Lower bounds from spin-reflection positivity for a 12-site piece of the square lattice in the Hubbard model

The sites, with one orbital each, lie on a square grid:

         1
 2   3   4   5
 6       7   8
 9  10  11
        12

The 13 nearest-neighbour bonds are 2–3–4–5, 7–8, 9–10–11–12, 1–4, 2–6, 4–7, 5–8, 6–9 and 7–11. The Hamiltonian is H = −t Σ hᵢⱼ + U Σ nᵢ↑nᵢ↓, where hᵢⱼ = Σσ (c†ᵢσ cⱼσ + h.c.) hops along a bond. Here t = 1 and U = 8, so energies are in units of t.

E(M) is the lowest energy of this finite lattice model with 12 electrons and Sᶻ = M, that is, with total spin at least M. We certify these energies and the spin gap.

Bounds are rounded outwards (lower ones down, upper ones up), unless marked ≈. Differences and percentages come from the printed numbers, and errors marked < are rounded up.

Sites 1, 3, 5, 6, 7, 10 and 12 form one sublattice, against five in the other, and we start from half the difference, M = 1. Exchange particles and holes for the down spins, with a sign on one sublattice. A state becomes a 792×792 matrix W, indexed by the occupations a of seven up electrons and b of seven down holes. H acts as L(W) = TW + WT + D∘W, where T is the spinless hopping, ∘ multiplies entries, and D(a, b) = 56 − 8a·b. The cross term is minus a Gram matrix.

Replacing a Hermitian W by |W| can't raise that term and changes no other, so some lowest state has W₀ ⪰ 0 (Lieb). If W ≻ 0 and L(W) ⪰ eW, then E(1) tr(W₀W) = tr(W₀L(W)) ≥ e tr(W₀W). This matrix form of Barta's bound needs only 792×792 factorizations for 627,264 amplitudes. The one-electron levels are ±2.476, ±1.772, ±1.618, ±0.853, ±0.618 and 0 (twice). W = 1 has L(W) = 2T, so the lowest seven give e ≈ 2×(−7.337) = −14.674. The best determinant found gives −3.16213 and a converged Lanczos vector −4.00385. Errors below are measured from the latter, as shares of the correlation energy between the two, 0.84172.

The matrix exp(−βT) is a projected spin-density-wave state, and multiplying its entries by exp(−gD), a Gutzwiller factor, keeps it positive. With tr W² = 1 and δ = 10⁻⁷ added to the diagonal, the largest e and the Rayleigh quotient bracket E(1) (a dash is below −100):

β | g = 0 | g = 0.05 | g = 0.1 | g = 0.2 | g = 0.3
0.1 | [−9.7, −2.1] | [−11.1, −1.5] | [−12.2, −1.1] | [−13.6, −0.5] | [−15, −0.2]
0.2 | [−5.9, −3.18] | [−8.2, −2.6] | [−10.0, −2.0] | [−12.4, −1.0] | [−13.6, −0.4]
0.3 | [−15, −3.24] | [−5.9, −3.24] | [−8.2, −2.6] | [−11.4, −1.4] | [−13.1, −0.6]
0.5 | [−60, −1.7] | [−12.7, −3.35] | [−5.5, −3.42] | [−9.6, −2.1] | [−12.2, −1.0]
1 | [–, 2.8] | [−39, −1.4] | [−10.7, −3.35] | [−7.4, −3.07] | [−10.7, −1.7]
2 | [–, 6.5] | [−60, 1.2] | [−22, −2.0] | [−10.1, −3.27] | [−10.5, −2.0]

The best lower bound here, at β = 0.5 and g = 0.1, errs by 178%, and the best upper bound, at the same point, by 69%. Lanczos vectors grown from W = 1 needn't be positive, so δ is tuned for their lower bounds.

steps | least eigenvalue of W | δ | E(1) ≥ | error | E(1) ≤ | error
4 | −0.003 | 0.03 | −6.28 | 270% | −3.372 | 75%
8 | −0.01 | 0.03 | −7.17 | 376% | −3.772 | 28%
12 | −0.006 | 0.1 | −9.03 | 597% | −3.897 | 13%
16 | −0.004 | 0.03 | −9.00 | 594% | −3.960 | 5.2%
24 | −0.001 | 0.003 | −7.26 | 387% | −4.0007 | 0.37%
32 | −5×10⁻⁴ | 0.001 | −6.56 | 304% | −4.00369 | 0.019%
48 | 4×10⁻⁵ | 10⁻⁵ | −4.16 | 19% | −4.00385 | <0.002%

After 166 Lanczos steps, W's eigenvalues begin 0.563, 0.224, 0.221, 0.213 and 0.198. With δ = 10⁻⁹ it proves −4.00386 ≤ E(1) ≤ −4.00385, in 8.8 s. Other sectors go the same way.

M | size of W | free electrons | E(M) ≥ | E(M) ≤ | E(M) − E(M − 1)
0 | 924 | −14.674 | −4.0039 | −4.0038 | –
1 | 792 | −14.674 | −4.0039 | −4.0038 | [−0.0001, 0.0001]
2 | 495 | −13.438 | −3.6408 | −3.6407 | [0.3630, 0.3632]
3 | 220 | −11.732 | −3.1037 | −3.1036 | [0.5370, 0.5372]
4 | 66 | −8.496 | −2.3002 | −2.3001 | [0.8034, 0.8036]
5 | 12 | −4.952 | −1.3373 | −1.3372 | [0.9628, 0.9630]
6 | 1 | 0.000 | 0.0000 | 0.0000 | [1.3372, 1.3373]

So E(1) belongs to a triplet, no state lies more than 0.0001 below it, and the lowest state of higher spin is 0.3630 to 0.3632 above it, against 1.236 for free electrons.